Extending a lower bound as orbitals are added: two C–N π bonds of protonated hydrogen cyanide with its C–N bond stretched to 1.45 Å

Protonated hydrogen cyanide (CH₂N⁺, SMILES C#[NH+]), with its C–N bond stretched from 1.13 to 1.45 Å. It lies along z. We keep 4 electrons in 4 localized RHF/6-31G orbitals, and freeze the other 10. Filled in the mean field: 1 = πx(C–N), 2 = πy(C–N). Empty: 3 = πx*(C–N), 4 = πy*(C–N).

Let a_p and b_p remove an up and a down electron from orbital p, and E_pq = a_p†a_q + b_p†b_q. Then H = Σ h_pq E_pq + ½ Σ (pq|rs) (E_pq E_rs − δ_qr E_ps) is defined by these rounded integrals, with h_pq = h_qp and (pq|rs) = (qp|rs) = (rs|pq). Any others are set to zero. That can drop small repulsion integrals, apart from their mean field, which we add to h. With that and the rounding, this H is only a model of the active space. Energies are in millihartree.
h11 = −2163, h22 = −2163, h33 = −1861, h44 = −1861, h13 = 197, h24 = 197
(11|11) = 505, (11|22) = 465, (11|33) = 474, (11|44) = 441, (22|22) = 505, (22|33) = 441, (22|44) = 474, (33|33) = 517, (33|44) = 475, (44|44) = 517
(12|12) = 20, (13|13) = 160, (14|14) = 14, (23|23) = 14, (24|24) = 160, (34|34) = 21
(11|13) = −75, (11|24) = −64, (22|13) = −64, (22|24) = −75, (33|13) = 20, (33|24) = 14, (44|13) = 14, (44|24) = 20
(12|14) = −6, (12|23) = −6, (12|34) = 17, (13|24) = 131, (14|23) = 14, (14|34) = 3, (23|34) = 3

We have numbered the empty orbitals roughly in order of falling occupation, from a preliminary diagonalization of the whole active space. We begin with orbitals 1 to 3, dropping every term of H that has another, and then bring back orbital 4. H, E₀, the operators and the sums over orbitals always refer to the orbitals kept so far.

E₀ is the lowest energy of this finite-basis H for 4 electrons with total spin 0. ⟨H⟩ is linear in the moments γ_pq = ⟨E_pq⟩ and Γ(pq|rs) = ⟨E_pq E_rs⟩ − δ_qr γ_ps, the spin-free one- and two-electron reduced density matrices (RDMs). As H is real, we can take the state to be real, with γ_pq = γ_qp and Γ(pq|rs) = Γ(rs|pq) = Γ(qp|sr). Minimizing ⟨H⟩ over all values of the moments that meet a chosen set of necessary conditions is a semidefinite program, and gives a lower bound (the variational 2-RDM method, or bootstrap).

Our operators are the excitations E_pq, the triplet excitations M_pq = √6 b_p†a_q, the singlet pairs S_pq = b_q a_p + b_p a_q, the triplet pairs T_pq = √6 a_q a_p, the hole pairs S† and T†, and c_p = √2 a_p and c†. The square roots only clear fractions. Averaging a state over all directions of its spin leaves γ and Γ unchanged, so we always do so, for trial states too. Then γ and Γ determine the averages of our operators' products. Normal ordering gives
⟨E_pq†E_rs⟩ = δ_pr γ_qs + Γ(qp|rs)
⟨M_pq†M_rs⟩ = 3δ_pr γ_qs − Γ(qp|rs) − 2Γ(qs|rp)
⟨S_pq†S_rs⟩ = Γ(pr|qs) + Γ(ps|qr)
⟨T_pq†T_rs⟩ = Γ(pr|qs) − Γ(ps|qr)
For holes, add 2δ_pq w_rs + 2δ_rs w_pq − δ_ps w_rq − δ_rq w_ps to each Γ(pq|rs), where w = δ − γ.

The N-representability conditions that we impose are:
- Sum rules, two for the number of electrons and one for the total spin: Σ γ_pp = 4, Σ_r Γ(pq|rr) = 3γ_pq and Σ_r Γ(pr|rq) = 0.
- Box bounds: 0 ≤ γ_pp ≤ 2, 0 ≤ Γ(pp|qq) ≤ 4, and any other γ is within ±1 and Γ within ±2.
- ⟨A†A⟩ ≥ 0 for each single operator A above.
- The square O†O has ⟨O†O⟩ ≥ 0 for every real combination O of the operators in a chosen basis, so that their moment matrix ⟨A†B⟩ is positive semidefinite. It has a block for each type of operator, and the constant 1 counts as type E. Complete blocks give the P (S, T), Q (S†, T†) and G (E, M) conditions. With only two holes, as at the start, Q alone would already be exact.

This H is small enough to diagonalize, so we do that first. To make a trial state, we take the main kets of the exact lowest state, and optimize and round their amplitudes. This trial state, which we don't normalize, gives an upper bound. In its kets, pq creates the singlet pair a_p†b_q† + a_q†b_p†, and pp creates a_p†b_p†.
ψ = 200|11 22⟩ − 59|22 33⟩ + 13|13 22⟩ − 4|11 33⟩
Its energy is U ≈ −5869.732, and its correlation energy, counted from its first ket, is 48. The orbitals hold 1.83, 2.00 and 0.17 electrons. By the gap we mean U minus the lower bound, and by a gain or loss a rise or fall of the lower bound. We also solve with complete blocks beforehand, and use that bound and E₀ to judge our progress and decide when to stop.

We start with an empty basis. The bound is then −6621.

At each step we look for single operators or small groups that would rule out the current minimizer, and shortlist them, mainly by cheap estimates that use ψ. We try each candidate by solving again, and keep the one that raises the bound most per operator. Those that we show or work through are picked afterwards: the winner, and a sample that favours large gains and violations. Choices are made before rounding, and ties or very near ties are broken arbitrarily. Gains, losses and computed bounds follow from the rounded gaps, so a very small gain or loss shows as zero. Moments, matrix entries, weights and other diagnostics are each rounded from unrounded values, so they can disagree in the last digits, or show as zero when small. Numbers are computed in floating point unless they are called proved. Proved bounds are rounded outwards, and the windows between them come from the printed numbers, as do percentages. By the minimizer we mean the optimal moments, taken near their analytic centre if they aren't unique.

The dual solution is a certificate: it writes ⟨H⟩ as the bound plus nonnegative terms, such as weighted squares. A term's slack is its value in ψ, so the slacks add up to the gap and show where the bound, or ψ, falls short. In a tight certificate, an operator's square can therefore have a large weight only if the operator nearly annihilates ψ. A certificate's split into squares isn't unique, so squares that we quote in different places can come from different splits.

Step 1. The gap is 751. We try 22 candidates, and show 9.
(a) The minimizer has Γ(13|13) = −2 (−0.54 in ψ; coefficient 160 in ⟨H⟩, counting every term with this moment), Γ(11|11) = 2 and Γ(33|33) = 0. For O = S33 + 0.6 S11,
⟨O†O⟩ = 2Γ(33|33) + 0.72Γ(11|11) + 2.4Γ(13|13) = 0.00 + 1.44 − 4.80 = −3.36, against 0.34 in ψ.
Adding S11 and S33 would constrain Γ(13|13), whose box-bound term has slack 234. They gain 251.
(b) The minimizer has Γ(13|33) = −2 (−0.03 in ψ; coefficient 40 in ⟨H⟩), γ33 = 0, Γ(11|33) = 0 and Γ(13|31) = 0. For O = M13 − M33,
⟨O†O⟩ = [3γ33 − 2Γ(11|33) − Γ(13|31)] + [3γ33 − 3Γ(33|33)] + 6Γ(13|33) = 0.00 + 0.00 − 12.00 = −12.00, against 0.3 in ψ.
Adding M13 and M33 would constrain Γ(13|33), whose box-bound term has slack 360. They gain 367.
(c) The minimizer has γ11 = 2 and γ13 = −0.67. For O = E33 + 0.9 E13 + 0.8 E31,
⟨O†O⟩ = [γ33 + Γ(33|33)] + 0.81[γ33 + Γ(13|31)] + 0.64[γ11 + Γ(13|31)] + 1.8Γ(13|33) + 1.6[γ13 + Γ(13|33)] + 1.44Γ(13|13) = 0.00 + 0.00 + 1.28 − 3.60 − 4.27 − 2.88 = −9.47, against 0.89 in ψ.
Adding E13, E31 and E33 would constrain Γ(13|33) and Γ(13|13), whose box-bound terms have slack 360 + 234 = 594. They gain 572.
Gains from other candidates: E12 and E21 → 40; E13 and E33 → 367; M11 and M13 → 27; S11, S22 and S33 → 293; S13 and S33 → 367; S11† and S33† → 276.
We keep E13, E31 and E33. To see why E13 and E31 go together, note that E13|22 33⟩ = E31|11 22⟩. These kets have amplitudes −59 and 200 in ψ, so they cancel in E13 + 0.29 E31. Its square averages to 0.017 in ψ, against 0.17 for E13 alone. The new certificate has E31 in the square of E13 + 0.44 E31 + 0.34 E33, with weight 184, and its cross terms with E31 supply all of the coefficient 160 of Γ(13|13) in ⟨H⟩.

Step 2. The gap is 178.5. We try 22 candidates, and show 12.
Terms with most slack, taking at most one from each block: 45(1 − γ13) has 41; 20(2 + Γ(12|12)) has 40; 14(2 + Γ(23|23)) has 27.
(a) The minimizer has Γ(11|13) = 2 (0.12 in ψ; coefficient −150 in ⟨H⟩), γ11 = 1.70, γ13 = 1, γ33 = 0.30, Γ(11|11) = 1.40, Γ(11|33) = 0.30 and Γ(13|31) = 0.30. For O = S11† − 0.9 S13†,
⟨O†O⟩ = [4 − 4γ11 + 2Γ(11|11)] + 0.81[2 − γ11 − γ33 + Γ(11|33) + Γ(13|31)] − 1.8[2Γ(11|13) − 2γ13] = 0.00 + 0.49 − 3.60 = −3.11, against 0.20 in ψ.
Adding S11† and S13† would constrain γ13 and Γ(11|13), whose box-bound terms have slack 41 + 19 = 60. They gain 17.7.
(b) For O = E13 − 0.7 E11,
⟨O†O⟩ = [γ33 + Γ(13|31)] + 0.49[γ11 + Γ(11|11)] − 1.4[γ13 + Γ(11|13)] = 0.60 + 1.52 − 4.20 = −2.08, against 1.7 in ψ.
Adding E11 would constrain γ13 and Γ(11|13), whose box-bound terms have slack 41 + 19 = 60. It gains 46.6.
(c) The minimizer has Γ(13|13) = −1.08 (−0.54 in ψ; coefficient 160 in ⟨H⟩). For O = E13 + 0.7 E31 − 0.8,
⟨O†O⟩ = [γ33 + Γ(13|31)] + 0.49[γ11 + Γ(13|31)] + 0.64 + 1.4Γ(13|13) − 2.72γ13 = 0.60 + 0.98 + 0.64 − 1.51 − 2.72 = −2.01, against 0.73 in ψ.
Adding the constant would constrain γ13, whose box-bound term has slack 41. It gains 45.3.
Gains from other candidates: E22 → 19.3; M12 and M21 → 39.8; M12, M21 and M23 → 69.8; M12 and M23 → 23.9; S11, S13 and S22 → 61.9; S11, S22 and S33 → 70.7; S11†, S13† and S22† → 81.7; S11† and S22† → 40.0; S11†, S22† and S33† → 96.4.
We keep E11, which counts the electrons in πx(C–N).

In tables, O combines the new operators, and perhaps some already in the basis, so that its square has a negative average at the minimizer.

Steps 3 to 5, showing only what we keep:
step | gap | add | O | ⟨O†O⟩ | in ψ | gain
3 | 131.9 | S11†, S22†, S33† | S22† + 0.9 S11† + 0.6 S33† | −13 | 0.4 | 90.1
4 | 41.8 | S13† | S13† − S22† | −7.9 | 0.01 | 36.0
5 | 5.83 | 1 | E13 + 0.7 E33 + 0.4 E11 + 0.3 E31 − 0.9 | −0.069 | 0.013 | 5.75

With 9 operators added, the gap is 0.081. We stop here, and accept this gap against the 0.002 that complete blocks would leave. We try removing each operator in turn, but drop none.

The sum-of-squares certificate for the conditions that we chose, rounded to rational numbers and verified in exact arithmetic, proves E₀ ≥ −5869.814.

With the trial state, we have proved −5869.814 ≤ E₀ ≤ −5869.732, a window of 0.082, or 0.17% of ψ's correlation energy. Our earlier diagonalization gave E₀ ≈ −5869.734, so the lower bound is off by 0.080 and the upper by 0.002.

Now bring back orbital 4, πy*(C–N). That can lower E₀, so the last lower bound need not hold.

As before, we first diagonalize H, solve with complete blocks, and make a trial state:
ψ = 50|11 22⟩ − 11|11 44⟩ − 11|22 33⟩ + 3|12 34⟩ − 3|13 24⟩ + 3|33 44⟩ + 2|11 24⟩ + 2|13 22⟩ + |13 44⟩ + |24 33⟩
Its energy is U ≈ −5940.973, and its correlation energy, counted from its first ket, is 119. The orbitals hold 1.87, 1.87, 0.13 and 0.13 electrons.

With the basis that we have, the bound is −8687.

No operator in the basis acts on the new orbital yet. So for as long as box bounds account for over 30% of the gap, we try whole classes of operators that do, and keep the class that gains most per operator if it closes at least a fifth of the gap. The gap is 2746.
Terms with most slack: 262(2 + Γ(13|42)) has 562; 262(2 + Γ(13|24)) has 439; 169(2 + Γ(24|44)) has 335.
The off-diagonal moments that lower the minimizer's energy most, relative to ψ, are Γ(13|42) = −2 (0.14 in ψ; coefficient 262 in ⟨H⟩), Γ(13|24) = −2 (−0.33 in ψ; coefficient 262 in ⟨H⟩), γ24 = −1 (0.03 in ψ; coefficient 394 in ⟨H⟩) and Γ(22|24) = 2 (0.05 in ψ; coefficient −150 in ⟨H⟩).
add | gain
E14, E24, E34 | 1271
E14, E24, E34, E41, E42, E43, E44 | 2392
E41, E42, E43 | 900
M14, M24, M34 | 194
M14, M24, M34, M41, M42, M43, M44 | 891
M41, M42, M43 | 75
S14, S24, S34, S44 | 430
S14†, S24†, S34†, S44† | 609
T14, T24, T34 | 0
T14†, T24†, T34† | 0
We keep E14, E24 and E34.

The gap is 1475.
Slack in each block or other part of the certificate, leaving out any that rounds to zero: box bounds 1333, single operators 14, E 107, S† 21.
Off the diagonal, the energy is lowered most by Γ(13|24) = −1.45 (−0.33 in ψ; coefficient 262 in ⟨H⟩), Γ(22|24) = 2 (0.05 in ψ; coefficient −150 in ⟨H⟩), Γ(24|24) = −2 (−0.40 in ψ; coefficient 160 in ⟨H⟩) and Γ(13|22) = 2 (0.09 in ψ; coefficient −128 in ⟨H⟩).
add | gain
E41, E42, E43 | 437
E41, E42, E43, E44 | 1121
M14, M24, M34 | 176
M14, M24, M34, M41, M42, M43, M44 | 869
M41, M42, M43 | 152
S14, S24, S34, S44 | 451
S14†, S24†, S34†, S44† | 924
T14, T24, T34 | 57
T14†, T24†, T34† | 48
We keep E41, E42, E43 and E44.

The gap is 354.
Terms with most slack: 34(2 + Γ(12|34)) has 68; 34(2 + Γ(12|43)) has 63; 28(2 + Γ(14|32)) has 56.
Off the diagonal, the energy is lowered most by Γ(12|34) = −2 (0.00 in ψ; coefficient 34 in ⟨H⟩), Γ(12|43) = −2 (−0.14 in ψ; coefficient 34 in ⟨H⟩), Γ(14|32) = −2 (0.00 in ψ; coefficient 28 in ⟨H⟩) and Γ(14|23) = −2 (0.00 in ψ; coefficient 28 in ⟨H⟩).
add | gain
M14, M24, M34 | 0
M14, M24, M34, M41, M42, M43, M44 | 12
M41, M42, M43 | 0
S14, S24, S34, S44 | 0
S14†, S24†, S34†, S44† | 155
T14, T24, T34 | 0
T14†, T24†, T34† | 0
We keep S14†, S24†, S34† and S44†.

We try the classes once more, but the one that gains most per operator would close less than a fifth of the gap, so we leave it out.

Step 1. The gap is 199.3. We try 22 candidates, and show 8.
(a) The minimizer has Γ(12|43) = −2 (−0.14 in ψ; coefficient 34 in ⟨H⟩). For A = T14† and B = T23†,
⟨A†A⟩ = 6 − 3γ11 − 3γ44 + Γ(11|44) − Γ(14|41) = 0.30
⟨A†B⟩ = Γ(12|43) − Γ(13|42) = −2.25, ⟨B†B⟩ = 6 − 3γ22 − 3γ33 + Γ(22|33) − Γ(23|32) = 0.30
So O = A + B has ⟨O†O⟩ = −3.9, against 0.10 in ψ.
Adding T14† and T23† would constrain Γ(12|43), whose box-bound term has slack 63. They gain 65.9.
(b) The minimizer has Γ(14|23) = −2 (0.00 in ψ; coefficient 28 in ⟨H⟩), Γ(23|34) = −2 (0.01 in ψ; coefficient 6 in ⟨H⟩), γ22 = 1.84, γ24 = 0.01, γ44 = 0.16, Γ(14|41) = −0.15, Γ(14|43) = −0.03, Γ(23|32) = −0.15 and Γ(34|43) = 0.01. For O = E14 + E32 + 0.9 E34,
⟨O†O⟩ = [γ44 + Γ(14|41)] + [γ22 + Γ(23|32)] + 0.81[γ44 + Γ(34|43)] + 2Γ(14|23) + 1.8Γ(14|43) + 1.8[γ24 + Γ(23|34)] = 0.01 + 1.69 + 0.14 − 4.00 − 0.05 − 3.58 = −5.79, against 2.0 in ψ.
Adding E32 would constrain Γ(14|23) and Γ(23|34), whose box-bound terms have slack 56 + 36 = 92. It gains 85.7.
(c) The minimizer has Γ(12|41) = 1.99 (−0.04 in ψ; coefficient −12 in ⟨H⟩) and Γ(12|21) = −1.77. For O = E12 − E14,
⟨O†O⟩ = [γ22 + Γ(12|21)] + [γ44 + Γ(14|41)] − 2[γ24 + Γ(12|41)] = 0.07 + 0.01 − 4.00 = −3.92, against 0.18 in ψ.
Adding E12 would constrain Γ(12|43) and Γ(12|34), whose box-bound terms have slack 63 + 12 = 75. It gains 112.6.
Gains from other candidates: E23 → 94.8; M11 and M24 → 35.6; M13, M24 and M31 → 104.6; S23† → 91.4; T14 and T23 → 65.9.
We keep E12, which moves an electron from πy(C–N) to πx(C–N).

Step 2. The gap is 86.7. We try 22 candidates, and show 10.
Terms with most slack: 28(2 + Γ(14|23)) has 56; the square of E24 + 0.98 E13 + 0.49 E31 + 0.48 E42 + … with weight 133 has 14.
(a) The minimizer has Γ(24|42) = 0.113 (0.02 in ψ; coefficient 160 in ⟨H⟩), γ22 = 1.834 (1.867 in ψ), Γ(22|44) = 0.11 (0.04 in ψ), γ44 = 0.17, Γ(22|22) = 1.804 and Γ(44|44) = 0.03. For O = M22 + 0.6 M44,
⟨O†O⟩ = [3γ22 − 3Γ(22|22)] + 0.36[3γ44 − 3Γ(44|44)] − 1.2[Γ(22|44) + 2Γ(24|42)] = 0.090 + 0.151 − 0.403 = −0.162, against 0.065 in ψ.
Adding M22 and M44 gains 3.8.
(b) The minimizer has Γ(14|23) = −2 (0.00 in ψ; coefficient 28 in ⟨H⟩), γ11 = 1.83, γ33 = 0.17, Γ(14|41) = −0.16 and Γ(23|32) = −0.17. For O = E23 + 0.7 E41,
⟨O†O⟩ = [γ33 + Γ(23|32)] + 0.49[γ11 + Γ(14|41)] + 1.4Γ(14|23) = 0.00 + 0.82 − 2.80 = −1.98, against 0.86 in ψ.
Adding E23 would constrain Γ(14|23), whose box-bound term has slack 56. It gains 56.2.
(c) The minimizer has Γ(14|23) = −2 (0.00 in ψ; coefficient 28 in ⟨H⟩). For A = S12† and B = S34†,
⟨A†A⟩ = 2 − γ11 − γ22 + Γ(11|22) + Γ(12|21) = 0
⟨A†B⟩ = Γ(13|24) + Γ(14|23) = −2.57, ⟨B†B⟩ = 2 − γ33 − γ44 + Γ(33|44) + Γ(34|43) = 1.87
So O = A + 0.7B has ⟨O†O⟩ = −2.7, against 0.49 in ψ.
Adding S12† would constrain Γ(14|23), whose box-bound term has slack 56. It gains 65.7.
Gains from other candidates: E21 → 1.1; M13 and M42 → 44.1; M23 and M41 → 40.6; M24 and M31 → 45.2; M24 and M42 → 2.4; S12 and S34 → 52.9; S24 and S33 → 0.7.
We keep S12†, which puts a singlet pair into πx(C–N) and πy(C–N). Note that S12†|12 34⟩ = −2 S34†|11 22⟩ and S12†|13 24⟩ = S34†|11 22⟩. In ψ, |12 34⟩, |13 24⟩ and |11 22⟩ have amplitudes 3, −3 and 50, so they cancel in S12† + 0.18 S34†. Its square averages to 0.0039 in ψ, against 0.064 for S12† alone. The new certificate has S12† in the square of S12† − 0.41 S14† + 0.21 S34†, with weight 67, and its cross terms with S12† supply all of the coefficient 28 of Γ(14|23) in ⟨H⟩.

If a square averages to −v at the minimizer, forcing it up to zero should raise the bound by about kv²/2, where k is its stiffness. A new operator often gains more than that, since it allows other squares too. One extra solve gives the stiffness of every square: 1/k = gᵀ(∇²Φ)⁻¹g, where g is the gradient of that average with respect to the independent moments, and Φ = −μ Σ log det is the interior-point solver's barrier, summed over the blocks and scalar inequalities, at the central path's point with μ = gap/200. These estimates can be a poor guide, so we leave them out at steps where box bounds account for much of the gap, and out of a step's table, or its set of worked examples, if that has an estimate far above the gap.

Step 3. The gap is 21.03. We try 22 candidates, and show 10.
Slack by part: single operators 3.0, E 12.2, S† 5.8.
Terms with most slack: the square of E24 + 0.99 E13 + 0.45 E42 − 0.48 + … with weight 132 has 9; the square of S22† + 0.98 S24† + 0.58 S11† + 0.5 S13† + … with weight 8.7 has 3.5.
(a) The minimizer has Γ(14|32) = −0.22 (0.00 in ψ; coefficient 28 in ⟨H⟩), γ33 = 0.17, γ44 = 0.17, Γ(14|41) = −0.17 and Γ(23|32) = −0.17. For O = E14 + E23,
⟨O†O⟩ = [γ44 + Γ(14|41)] + [γ33 + Γ(23|32)] + 2Γ(14|32) = 0.00 + 0.00 − 0.44 = −0.44, against 0.015 in ψ.
Adding E23 would give the enlarged matrix the lowest eigenvalue −0.27, whose eigenvector's square has stiffness 180, which suggests a gain of 6.6. It gains 4.04.
(b) The minimizer has Γ(13|42) = 0.224 (0.14 in ψ; coefficient 262 in ⟨H⟩), Γ(11|44) = 0.17, Γ(12|43) = −0.159 and Γ(22|33) = 0.17. For O = T14 + T23,
⟨O†O⟩ = [Γ(11|44) − Γ(14|41)] + [Γ(22|33) − Γ(23|32)] + 2[Γ(12|43) − Γ(13|42)] = 0.340 + 0.340 − 0.766 = −0.086, against 0.10 in ψ.
Adding T14 and T23 would give eigenvalue −0.046 and stiffness 590, so we expect 0.62. They gain 0.82.
(c) The minimizer has Γ(34|34) = −0.19 (0.00 in ψ; coefficient 21 in ⟨H⟩) and Γ(33|44) = 0.19 (0.05 in ψ). For A = M34, B = M43 and C = M21,
⟨A†A⟩ = 3γ44 − 2Γ(33|44) − Γ(34|43) = 0.11
⟨A†B⟩ = −3Γ(34|34) = 0.57, ⟨B†B⟩ = 3γ33 − 2Γ(33|44) − Γ(34|43) = 0.10
⟨A†C⟩ = −Γ(12|34) − 2Γ(14|32) = 0.28, ⟨B†C⟩ = −Γ(12|43) − 2Γ(13|42) = −0.29, ⟨C†C⟩ = 3γ11 − 2Γ(11|22) − Γ(12|21) = 0.28
So O = A − B − 0.6C has ⟨O†O⟩ = −1.5, against 0.49 in ψ.
Adding M21, M34 and M43 would give eigenvalue −0.65 and stiffness 18, so we expect 3.8. They gain 3.22.
Gains from other candidates: M12 and M34 → 1.33; M34 and M43 → 1.54; S33 and S44 → 0.97; S23† → 1.30; T13 and T24 → 1.61; T13† and T24† → 1.61; T14† and T23† → 0.82.
We keep E23, which moves an electron from πx*(C–N) to πy(C–N). Since E23 puts an electron into the nearly full πy(C–N), it nearly annihilates ψ, and its square averages to only 0.0076 there. The new certificate has E23 in the square of E23 + 0.8 E12 + 0.7 E14 + 0.52 E34 + …, with weight 13, and its cross terms with E23 supply 18 of the coefficient 28 of Γ(14|32) in ⟨H⟩.

Step 4. The gap is 16.99. We try 22 candidates, and show 11.
(a) The minimizer has Γ(12|34) = −0.10 (0.00 in ψ; coefficient 34 in ⟨H⟩) and γ33 = 0.17 (0.13 in ψ). For A = T13† and B = T24†,
⟨A†A⟩ = 6 − 3γ11 − 3γ33 + Γ(11|33) − Γ(13|31) = 0
⟨A†B⟩ = Γ(12|34) − Γ(14|32) = −0.10, ⟨B†B⟩ = 6 − 3γ22 − 3γ44 + Γ(22|44) − Γ(24|42) = 0
So O = A + B has ⟨O†O⟩ = −0.20, against 0.038 in ψ.
Adding T13† and T24† would give eigenvalue −0.10 and stiffness 250, so we expect 1.3. They gain 0.66.
(b) The minimizer has Γ(13|42) = 0.21 (0.14 in ψ; coefficient 262 in ⟨H⟩) and Γ(11|44) = 0.17 (0.21 in ψ). For A = S14† and B = S23†,
⟨A†A⟩ = 2 − γ11 − γ44 + Γ(11|44) + Γ(14|41) = 0.01
⟨A†B⟩ = Γ(12|43) + Γ(13|42) = 0.08, ⟨B†B⟩ = 2 − γ22 − γ33 + Γ(22|33) + Γ(23|32) = 0
So O = A − B has ⟨O†O⟩ = −0.15, against 0.17 in ψ.
Adding S23† would give eigenvalue −0.11 and stiffness 120, so we expect 0.73. It gains 1.90.
Gains from other candidates: E21 → 0.58; M12, M14 and M34 → 1.36; M12 and M34 → 1.16; M12, M34 and M43 → 1.17; M13, M22 and M33 → 1.09; M22 and M33 → 0.43; S14 and S23 → 1.09; S22 and S44 → 0.45; T13 and T24 → 0.66.
We keep S23†, which puts a singlet pair into πy(C–N) and πx*(C–N).

With 15 operators added, the gap is 15.09. We stop here, and accept this gap against the 9.84 that complete blocks would leave. We try removing each operator in turn, but drop none.

The sum-of-squares certificate for the conditions that we chose, rounded to rational numbers and verified in exact arithmetic, proves E₀ ≥ −5956.06. These are some of its main squares:
weight | operator | slack
169 | E24 + 0.67 E13 + 0.36 E42 + 0.36 E31 + … | 6.4
86 | E13 + 0.36 E33 + 0.25 E31 − 0.45 + … | 1.7
38 | S22† − 0.55 S24† + 0.25 S44† − 0.2 S13† + … | 1.2
34 | S11† − 0.54 S13† + 0.25 S33† + 0.04 S44† + … | 0.6
32 | E33 + 0.81 E11 − 0.13 E44 − 1.62 + … | 0.3
Note that E24|11 44⟩ = E42|11 22⟩. These kets have amplitudes −11 and 50 in ψ, so they cancel in E24 + 0.22 E42. Its square averages to 0.069 in ψ, against 0.15 for E24 alone.

With the trial state, we have proved −5956.06 ≤ E₀ ≤ −5940.97, a window of 15.09, or 13% of ψ's correlation energy. Our earlier diagonalization gave E₀ ≈ −5941.94, so the lower bound is off by 14.12 and the upper by 0.97.

Here is a summary, with the gaps that complete blocks would leave, alone and with the T1 and T2 conditions (⟨O†O + OO†⟩ ≥ 0 for every cubic O):
orbitals | operators kept | gap | with P, Q and G | with T1 and T2 too
3 | 9 | 0.081 | 0.002 | 0.002
4 | 24 | 15.09 | 9.84 | 4.55